Weighted Anderson clusters for the spin-½ Heisenberg chain of corner-sharing hexagons

Each cell n ∈ ℤ has spins aₙ, bₙ, cₙ, dₙ and fₙ of length ½ (ħ = 1), and

H = Σₙ [aₙ·bₙ + aₙ·cₙ + dₙ·aₙ₊₁ + fₙ·aₙ₊₁ + 0.5 (bₙ·dₙ + cₙ·fₙ)].

Bound the ground-state energy per cell, e, by sharing each coupling among its copies in a finite cluster, equally and then optimally.

Gaps and percentage ranges come from the printed, rounded bounds, and the ranges are rounded outwards (lower ends down, upper ends up).

If the translates of K add up to H, then e is at least K's lowest level. All bounds are verified and rounded outwards. On the consecutive sites a₁, b₁, c₁, d₁, f₁, a₂ (written a₁…a₂), equal shares give

K = a₁·b₁ + a₁·c₁ + d₁·a₂ + f₁·a₂ + (1/2) (b₁·d₁ + c₁·f₁).

The sectors of K begin at −(5 + 2√5)/4 ≈ −2.36803 for total spin 0 (5 multiplets), −1.944 for 1 (9), −0.457 for 2 (5) and 1.25 for 3 (1). So e ≥ −2.369.

On a₁…c₂, equal shares give

K = (1/2) (a₁·b₁ + a₂·b₂ + a₁·c₁ + a₂·c₂ + b₁·d₁ + c₁·f₁) + d₁·a₂ + f₁·a₂.

The sectors of K begin at −1.879 for total spin 0 (14 multiplets), −2.0211 for 1 (28), −1.615 for 2 (20), −0.740 for 3 (7) and 1.25 for 4 (1). So e ≥ −2.022.

The lowest multiplet has ⟨a₁·b₁⟩ = −0.47 and ⟨a₂·b₂⟩ = −0.27; ⟨a₁·c₁⟩ = −0.47 and ⟨a₂·c₂⟩ = −0.27. To first order, moving part of a positive coupling to a copy with a higher mean raises the level. Optimizing and rounding gives

K = 0.25 a₁·b₁ + 0.75 a₂·b₂ + 0.25 a₁·c₁ + 0.75 a₂·c₂ + d₁·a₂ + f₁·a₂ + 0.5 b₁·d₁ + 0.5 c₁·f₁.

The sectors of K begin at −1.761 for total spin 0, −1.9605 for 1, −1.573 for 2, −0.993 for 3 and 1.25 for 4. So e ≥ −1.961. This cluster's −1.960 in the table below uses the shares before rounding.

Matrix-product states of bond dimension χ give e ≤ −1.705 (χ = 2), −1.854 (χ = 4), −1.876 (χ = 8), −1.880 (χ = 16) and −1.881 (χ = 32 to 48). For 13 of the 35 clusters tried, picked by their results, the table has the lower bound with equal shares, that level's total spin, and the bound with optimized shares. A gap is the distance to −1.881 as a fraction of |e| ≈ 1.881.

cluster | spins | states | equal shares | total spin | gap | optimized | gap | time
a₁…a₂ | 6 | 64 | −2.369 | 0 | 26% | −2.369 | 26% | 0.02 s
b₁…c₂ | 7 | 128 | −2.037 | ½ | 8.3% | −2.037 | 8.3% | 0.02 s
a₁…c₂ | 8 | 256 | −2.022 | 1 | 7.5% | −1.960 | 4.2% | 0.04 s
b₁…d₂ | 8 | 256 | −2.017 | 0 | 7.2% | −2.017 | 7.2% | 0.01 s
c₁…f₂ | 8 | 256 | −2.017 | 0 | 7.2% | −2.017 | 7.2% | 0.01 s
d₁…a₃ | 8 | 256 | −2.022 | 1 | 7.5% | −1.960 | 4.2% | 0.04 s
f₁…b₃ | 8 | 256 | −2.149 | 0 | 14% | −2.139 | 14% | 0.05 s
b₁…f₂ | 9 | 512 | −1.939 | ½ | 3.1% | −1.939 | 3.1% | 0.02 s
a₁…f₂ | 10 | 1024 | −2.140 | 0 | 14% | −1.939 | 3.1% | 0.1 s
a₁…a₃ | 11 | 2048 | −2.089 | ½ | 11% | −1.923 | 2.2% | 0.08 s
b₁…c₃ | 12 | 4096 | −1.944 | 1 | 3.3% | −1.916 | 1.9% | 0.1 s
a₁…c₃ | 13 | 8192 | −1.992 | ½ | 5.9% | −1.915 | 1.8% | 0.5 s
b₁…f₃ | 14 | 16384 | −1.944 | 0 | 3.3% | −1.911 | 1.6% | 1 s

So −1.911 ≤ e ≤ −1.881. The lower bound comes from the row b₁…f₃, whose shares are listed below. The cluster f₁…b₃, which cuts d₁·a₂, c₁·f₁ on the left and a₃·c₃, b₃·d₃ on the right, leaves an optimized gap of 0.258, which is 3.3 times the 0.079 of a₁…c₂, which cuts d₀·a₁, f₀·a₁ on the left and b₂·d₂, c₂·f₂ on the right. On a₁…a₃ optimizing gains 0.166. With the rest kept equal, reweighting aₙ·bₙ, aₙ·cₙ, dₙ·aₙ₊₁ and fₙ·aₙ₊₁ alone recovers over 99.9% of the unrounded gain; bₙ·dₙ and cₙ·fₙ alone, under 0.1%.

On b₁…f₃, the rounded shares below, listed from left to right, prove e ≥ −1.911. At the optimum, some state of the lowest level gives all copies of a term one mean. The means are uncertified.

term | copies' means at equal shares | new shares | common mean at the optimum | trial state
aₙ·bₙ | −0.39, −0.32 | 0.55, 0.45 | −0.354 | −0.352
aₙ·cₙ | −0.39, −0.32 | 0.55, 0.45 | −0.354 | −0.352
dₙ·aₙ₊₁ | −0.32, −0.39 | 0.45, 0.55 | −0.354 | −0.352
fₙ·aₙ₊₁ | −0.32, −0.39 | 0.45, 0.55 | −0.354 | −0.352
bₙ·dₙ | −0.60, −0.39, −0.60 | 0.08, 0.34, 0.08 | −0.494 | −0.472
cₙ·fₙ | −0.60, −0.39, −0.60 | 0.08, 0.34, 0.08 | −0.494 | −0.472

The classical energy is −1.25, so fluctuations deepen it by 50.4 to 52.9%. Linear spin-wave theory gives −1.8355, above [−1.911, −1.881].

With coupling J on bₙ·dₙ and cₙ·fₙ, the cluster a₁…c₂ has these rounded best shares. The upper bounds use χ ≤ 16.

J | equal-share bound | shares of aₙ·bₙ | aₙ·cₙ | e ≥ | e ≤
0.25 | −1.824 | 0.1, 0.9 | 0.1, 0.9 | −1.709 | −1.663
0.75 | −2.254 | 0.3, 0.7 | 0.3, 0.7 | −2.232 | −2.129
1 | −2.517 | 0.45, 0.55 | 0.45, 0.55 | −2.513 | −2.399
1.5 | −3.114 | 0.6, 0.4 | 0.6, 0.4 | −3.105 | −2.981